Making a bootstrap see the offset charge of a loop of three Josephson junctions

Superconducting islands 1 and 2 and the ground, 0, are joined by the junctions 1–0 (two pairs at a time), 1–2 (area 0.5, flux phase π) and 2–0 (area 0.5). A junction of the default area, 1, has capacitance C and Josephson energy 0.25, in units of e²/2C. A further capacitance C joins 1–2. H = 4(n − g)ᵀc⁻¹(n − g) + V, where c is the capacitance matrix in units of C, nⱼ = −i ∂/∂φⱼ counts Cooper pairs, with no cut-off, the offset charges are g = (0.25, 0.5), and
  V = −0.125 cos φ₂ − 0.25 cos 2φ₁ + 0.125 cos(φ₁ − φ₂).
Bound the ground energy E₀.

Bounds, including those on the charging energy, ε and the shift, are rounded outwards (lower ones down, upper ones up). Gaps and percentages come from the printed numbers.

Here c = [2.5, −1.5; −1.5, 2], so the charging energy at g = 0 is (32n₁² + 48n₁n₂ + 40n₂²)/11. With the offsets it is (32n₁² + 48n₁n₂ + 40n₂² − 40n₁ − 52n₂ + 18)/11. With uⱼ = exp(iφⱼ), n − g has the same commutators as n, so squares alone can't prove more than the ground energy at g = 0. But charges are integers, which makes each of these products P nonnegative:
  n₁(n₁ − 1), n₂(n₂ − 1), (n₁ + n₂)(n₁ + n₂ − 1), (n₁ − n₂)(n₁ − n₂ + 1)

Subtracting
  0.1n₁(n₁ − 1) + 1.5n₂(n₂ − 1) + 0.9(n₁ + n₂)(n₁ + n₂ − 1)
leaves the charging energy (105n₁² + 141n₁n₂ + 68n₂² − 145n₁ − 128n₂ + 90)/55, which is at least 0.5196 for all real n. Its offset can only raise the energy, so E₀ ≥ 0.5196 + min ε, where ε is the local energy of any exp F under (105n₁² + 141n₁n₂ + 68n₂²)/55 + V. Take
  F = 0.09 cos φ₂ + 0.03 cos 2φ₁ − 0.18 cos(φ₁ − φ₂)
  ∂₁F = −0.06 sin 2φ₁ + 0.18 sin(φ₁ − φ₂)
  ∂₂F = −0.09 sin φ₂ − 0.18 sin(φ₁ − φ₂)
  ε = (−9828 − 405 cos φ₁ − 7550 cos φ₂ − 11500 cos 2φ₁ + 3726 cos(φ₁ + φ₂) + 11150 cos(φ₁ − φ₂) + 2754 cos 2φ₂ + 3807 cos(2φ₁ + φ₂) − 3807 cos(2φ₁ − φ₂) + 405 cos(φ₁ − 2φ₂) + 1890 cos 4φ₁ − 3726 cos(3φ₁ − φ₂) + 5184 cos(2φ₁ − 2φ₂))/550000
A sum of squares proves ε ≥ −0.061, so E₀ ≥ 0.4586. On the charge states (−2, 1), (−1, 2), (0, 0), (0, 1), (1, 0),
  H = [118/11, 0, 0, −0.125, 0; 0, 50/11, 0, 0.0625, 0; 0, 0, 18/11, −0.0625, 0; −0.125, 0.0625, −0.0625, 6/11, 0.0625; 0, 0, 0, 0.0625, 10/11],
and the vector (0.01, −0.02, 0.06, 1, −0.16) gives E₀ ≤ 0.5293.

Level L imposes ⟨O†O⟩ ≥ 0 on products of up to L of V's exponentials, or up to L − 1 and one charge, and ⟨O†PO⟩ ≥ 0 on products of up to L − 1. The duals are checked exactly. The gap is the distance to the best upper bound, relative to the shift E₀(g) − E₀(0) ≈ 0.536.

L | free moments | lower bound without P | with P | gap | seconds
1 | 23 | −0.025 | 0.470 | 0.11 | 0.02
2 | 138 | −0.008420 | 0.527082 | 1.5×10⁻⁴ | 0.5

A trial state with all |nⱼ| ≤ 15 gives E₀ ≤ 0.527165. At g = 0, the last bound without P and a similar trial state put E₀(0) in [−0.008420, −0.008411], so the shift lies in [0.535493, 0.535585].

kept at level 2 (selected cases) | lower bound | part of the full gain
no P | −0.0085 | 0%
only ⟨P⟩ ≥ 0 | 0.5144 | 97.6%
only single islands' P | 0.4557 | 86.7%
only P = n₁(n₁ − 1) | 0.0909 | 18.6%
only P = n₂(n₂ − 1) | 0.4548 | 86.5%
only P = (n₁ + n₂)(n₁ + n₂ − 1) | 0.1577 | 31.0%
everything | 0.5270 | 100%

The last optimum without P has ⟨n⟩ = g, and its least ⟨P⟩ is ⟨n₂(n₂ − 1)⟩ = −0.25, which no integer charge allows.

As the first offset varies:

g₁ | E₀, from level 2 and a trial state
0 | [0.8349, 0.8368]
0.1 | [0.70001, 0.70018]
0.2 | [0.571463, 0.571548]
0.3 | [0.496191, 0.496273]
0.4 | [0.472092, 0.472175]